Pairing of 11 active neutrons in orbits of a spherical Nilsson potential: quasi-spin bounds

Above a frozen core, the model keeps four levels (0f7/2, 1p3/2, 0f5/2, 1p1/2) at ε = 0, 2.6, 3.3, 4 MeV, with room for 4, 2, 3, 1 time-reversed pairs. Of the 11 neutrons, one in 1p3/2 stays unpaired (seniority 1), and its fixed energy 2.6 is left out. With p_j pairs in level j, and S₊ = Σ S_j₊ creating a pair in any state,
H = 5.2 p₂ + 6.6 p₃ + 8 p₄ − G S₊S₋, G = 0.2 MeV.
Bound the lowest energy E in this sector.

Bounds are rounded outwards (lower ones down, upper ones up), and the terms that go into them to the safe side. Gaps come from the printed numbers, unless stated otherwise.

Blocking leaves Ω = 4, 1, 3, 1 places for 5 pairs. The levels are quasi-spins 2, 1/2, 3/2, 1/2, with S_j₊S_j₋ = p_j(Ω_j − p_j + 1). The Fermi sea p = (4, 1, 0, 0) gives E ≤ 5.2 − 0.2·(4·1 + 1·1) = 4.2. The total quasi-spin is ≤ 9/2, so its Casimir gives S₊S₋ ≤ 5·5 = 25 and E ≥ 5.2 − 0.2·25 = 0.2. The state φ that attains 25 fills each level to 5/9, and has energy (5/9)·33 − 5 ≤ 13.3334.

Cauchy–Schwarz. Here the hole ordering S₊S₋ = S₋S₊ + 1 does better. With weights w = 0.13, 0.21, 0.44, 0.22 of sum 1, S₋S₊ ≤ Σ S_j₋S_j₊/w_j, so H ≥ Σ f_j(p_j) − 0.2 with convex f_j:
f₁ = −(0.2/0.13)(p + 1)(4 − p), increments −3.0769, 0, 3.0769, 6.1538
f₂ = 5.2 p − (0.2/0.21)(p + 1)(1 − p), increments 6.1524
f₃ = 6.6 p − (0.2/0.44)(p + 1)(3 − p), increments 6.1455, 7.0545, 7.9636
f₄ = 8 p − (0.2/0.22)(p + 1)(1 − p), increments 8.9091
The 5 smallest increments end at 6.1524 (next: 6.1538) and give p = (3, 1, 1, 0), so E ≥ −6.15385 + 5.2 + 4.78181 − 0.9091 − 0.2 ≥ 2.7188.

Two-level pieces. Write H as a sum of three pieces, each with one step of the spectrum and a share of G, so that E is at least the sum of their minima. With q pairs above level k, a piece is tridiagonal in q, for two quasi-spins that Perron–Frobenius makes maximal.
k | piece | quasi-spins | q | lowest ≥
1 | 5.2 q − 0.112 S₊S₋ | 2, 5/2 | 1 to 5 | 4.10580
2 | 1.4 q − 0.086 S₊S₋ | 5/2, 2 | 0 to 4 | −0.61370
3 | 1.4 q − 0.002 S₊S₋ | 4, 1/2 | 0 to 1 | −0.04006
Piece 1 has diagonal (4.192, 8.832, 13.92, 19.456, 25.44) and off-diagonal −0.112·(√32, √54, √48, √20). Shifted by −4.10580, its pivots are 0.0862, 0.0695, 0.0670, 6.37, 21 > 0.
Piece 2 has diagonal (−0.43, 0.368, 1.51, 2.996, 4.826) and off-diagonal −0.086·(√20, √48, √54, √32). Shifted by 0.61370, its pivots are 0.184, 0.176, 0.112, 0.0447, 0.14 > 0.
Piece 3 has diagonal (−0.04, 1.358) and off-diagonal −0.002·(√20). Shifted by 0.04006, its pivots are 6.00×10⁻⁵, 0.065 > 0.
Summing all three, E ≥ 3.4520.

Barta. No off-diagonal element of H is positive, so E is at least the least local energy Hψ/ψ of any ψ > 0. With the amplitude Π x_j^p_j on each placement of the 5 pairs, Hψ/ψ = Σ 2ε_j p_j − G[5 + (Σ p_j/x_j)(Σ (Ω_j − p_j) x_j)]. For x = 1, 0.49, 0.13, 0.11, the five lowest of the 15 fillings p and the highest are
(4, 0, 1, 0): 6.6 − 0.2·(5 + 11.69231·0.86) ≥ 3.5889
(4, 1, 0, 0): 5.2 − 0.2·(5 + 6.04082·0.5) ≥ 3.5959
(1, 0, 3, 1): 27.8 − 0.2·(5 + 33.16784·3.49) ≥ 3.6488
(0, 1, 3, 1): 33 − 0.2·(5 + 34.20865·4) ≥ 4.6330
(4, 0, 0, 1): 8 − 0.2·(5 + (144/11)·0.88) ≥ 4.6960
(2, 1, 1, 1): 19.8 − 0.2·(5 + 20.82404·2.26) ≥ 9.3875
So E ≥ 3.5889.

Pair vibrations (RPA). Close the lowest level, with four pairs and energy 0. Let b = S_j₋/√Ω_j above and S_j₊/√Ω_j below. Then b†b is at most the number of excitations and [b, b†] ≤ 1, so Bogoliubov's sum of squares for true bosons, if stable, still bounds H from below. The modes solve
4/z + 1/(5.2 − z) + 3/(6.6 − z) + 1/(8 − z) = 1/0.2.
At z = 4.7511 the left side is at most 0.84192 + 2.22767 + 1.62259 + 0.30780 < 1/0.2, so this chemical potential is stable, and the root below that is ≤ 0.97872. Its shift from the closed level gives the zero-point energy, and the extra pair counts at the chemical potential, so E ≥ 0 + 4.7511 − (0.97872 − 0) ≥ 3.7723.

The projected BCS state (S₁₊ + 0.22 S₂₊ + 0.048 S₃₊ + 0.03 S₄₊)⁵|blocked⟩/5! has a squared norm of about 0.0578, the t⁵ coefficient of (1 + t)⁴ (1 + 0.0484 t) (1 + 0.002304 t)³ (1 + 0.0009 t). It has ⟨p⟩ ≈ 3.97, 0.863, 0.146, 0.0190 and, from unrounded values, Σ 2ε_j⟨p_j⟩ ≤ 5.602219 and ⟨S₊S₋⟩ ≥ 8.472543, so E ≤ 5.602219 − 0.2·8.472543 ≤ 3.90772. Barta's least and greatest local energies Hψ/ψ for a converged ψ > 0 (15 components, 9 ms) give 3.90175 ≤ E ≤ 3.90176, with ⟨p⟩ ≈ 3.97, 0.854, 0.157, 0.0185. That upper bound is a gain of 0.29824 MeV on the sea, of which this projected state misses 2.0%.

The column G = 0.2 gives the gap from each lower bound above to 3.90176, as a share of that gain. The other two use their own gains, and retuned, unrounded bounds.
method | G = 0.05 | G = 0.2 | G = 0.8 | time
Casimir | 7385% | 1241% | 140% | <1 ms
Cauchy–Schwarz | 1402% | 397% | 100% | 50 ms
two-level pieces | 258% | 151% | 9.9% | 30 ms
Barta | 167% | 105% | 17% | 20 ms
bosons | 6.0% | 43% | 70% | 40 ms